Relaxation of a shock in a biased exclusion process with up to 2 particles a site

A particle hops from a site with a to a neighbour with b at rate u(a)v(b) times 25/26 to the right and 1/26 to the left, where u(1…2) = 1, 4 and v(0…1) = 1, 4. Detailed balance makes minus the generator similar to a symmetric H = Σhᵢ on the infinite chain. Bound Δ, the infimum of its positive spectrum over finite changes to the empty chain, the full chain and the kink that is empty on the left and full on the right.

All bounds are rounded outwards (lower ones down, upper ones up). The percentage width comes from the printed bounds, as does the percentage after “more than”, which is rounded up.

By occupations, minus the generator has these nonzero blocks on one bond:
01 10: [[1,−1], [−25,25]]/26, eigenvalues 0, 1
02 11 20: [[2,−2,0], [−50,52,−2], [0,−50,50]]/13, eigenvalues 0, 42/13, 62/13
12 21: [[8,−8], [−200,200]]/13, eigenvalues 0, 16
The largest eigenvalue of any block is at most 16. The slowest blocks on two bonds are
001 010 100: [[1,−1,0], [−25,26,−1], [0,−25,25]]/26, eigenvalues 0, 21/26, 31/26
002 011 020 101 110 200: [[4,−4,0,0,0,0], [−100,105,−4,−1,0,0], [0,−100,104,0,−4,0], [0,−25,0,26,−1,0], [0,0,−100,−25,129,−4], [0,0,0,0,−100,100]]/26, eigenvalues 0, 0.978, 3.04, 3.60, 4.66, …
012 021 102 111 120 201 210: [[17,−16,−1,0,0,0,0], [−400,404,0,−4,0,0,0], [−25,0,29,−4,0,0,0], [0,−100,−100,208,−4,−4,0], [0,0,0,−100,116,0,−16], [0,0,0,−100,0,101,−1], [0,0,0,0,−400,−25,425]]/26, eigenvalues 0, 1.07, 3.49, 3.86, 8.26, …
022 112 121 202 211 220: [[2,−2,0,0,0,0], [−50,60,−8,−2,0,0], [0,−200,208,0,−8,0], [0,−50,0,52,−2,0], [0,0,−200,−50,252,−2], [0,0,0,0,−50,50]]/13, eigenvalues 0, 3.19, 3.81, 4.72, 14.9, …
122 212 221: [[8,−8,0], [−200,208,−8], [0,−200,200]]/13, eigenvalues 0, 168/13, 248/13

Upper bounds. A lone particle or hole has the band w(1 − (5/13)cos k), with w = 1 or 16, so Δ ≤ 8/13. A kink's sector has exactly one zero mode, so by min–max the second level of any truncation is at least Δ. The configurations …00122…, …001022…, …002122…, …0010022…, …0011122…, …0022122… give [[17,−1,−16,0,0,0], [−25,30,0,−1,−4,0], [−400,0,420,0,−4,−16], [0,−25,0,30,0,0], [0,−100,−100,0,225,0], [0,0,−400,0,0,420]]/26, whose lowest level is about 0.00256 and whose second is at most 0.946. A droplet, a few particles in the empty chain or holes in the full one, has no zero mode, so its first level counts. It is taken up to translation, at k = 0. Keeping more and more configurations:
sector of | configurations kept | Δ ≤ | seconds, including any abandoned larger truncations
…0022… | 5, 19, 147 | 1.64, 0.815, 0.656 | 0.5
…00122… | 6, 22, 164 | 0.946, 0.733, 0.647 | 0.7
…00200… | 3, 5, 9, 15, 31 | 1.93, 1.45, 1.29, 1.25, 1.24 | 0.05
…002100… | 8, 19, 53, 134, 526 | 3.46, 2.55, 2.06, 1.92, 1.87 | 1
…22022… | 3, 5, 9, 15, 31 | 3.85, 3.84, 3.84, 3.84, 3.84 | 0.04
…220122… | 8, 19, 53, 134, 526 | 3.85, 3.84, 3.84, 3.84, 3.84 | 1

Lower bounds. Let εₘ be the least nonzero level of m consecutive terms with open ends. Terms more than 1 apart commute, so their products are ≥ 0, and ‖h‖ ≤ 16. Squaring the block and adding its translates, as Knabe did, then gives Δ ≥ (mεₘ − 16)/(m − 1), which no length below makes positive. More flexibly, a semidefinite program makes Σᵢⱼhᵢhⱼ/(m − |i − j|) − γΣhᵢ/m + Y⊗1 − 1⊗Y ≥ 0 on the block, where Y acts on the excited states of m − 1 terms, within each class of strings that they connect. Over all translates Y cancels and only distant products are missing, so H² ≥ γH and Δ ≥ γ.
m | largest matrix | εₘ ≥ | particles in it | unknowns in Y | γ | seconds
2 | 7 | 21/26 | 1 | 5 | 0.615384 | 0.02
3 | 19 | 0.7280 | 1 | – | not run | <0.01
4 | 51 | 0.6888 | 1 | – | not run | <0.01
5 | 141 | 0.6669 | 1 | – | not run | 0.03
6 | 393 | 0.6534 | 1 | – | not run | 0.3

At m = 2, setting Y = 0 costs under 0.1% of γ.

So 0.615384 ≤ Δ ≤ 8/13, a width of under 0.001% of the upper bound. No kink or droplet has a positive level more than 0.00010% below the lower of the lone particle's and hole's bands.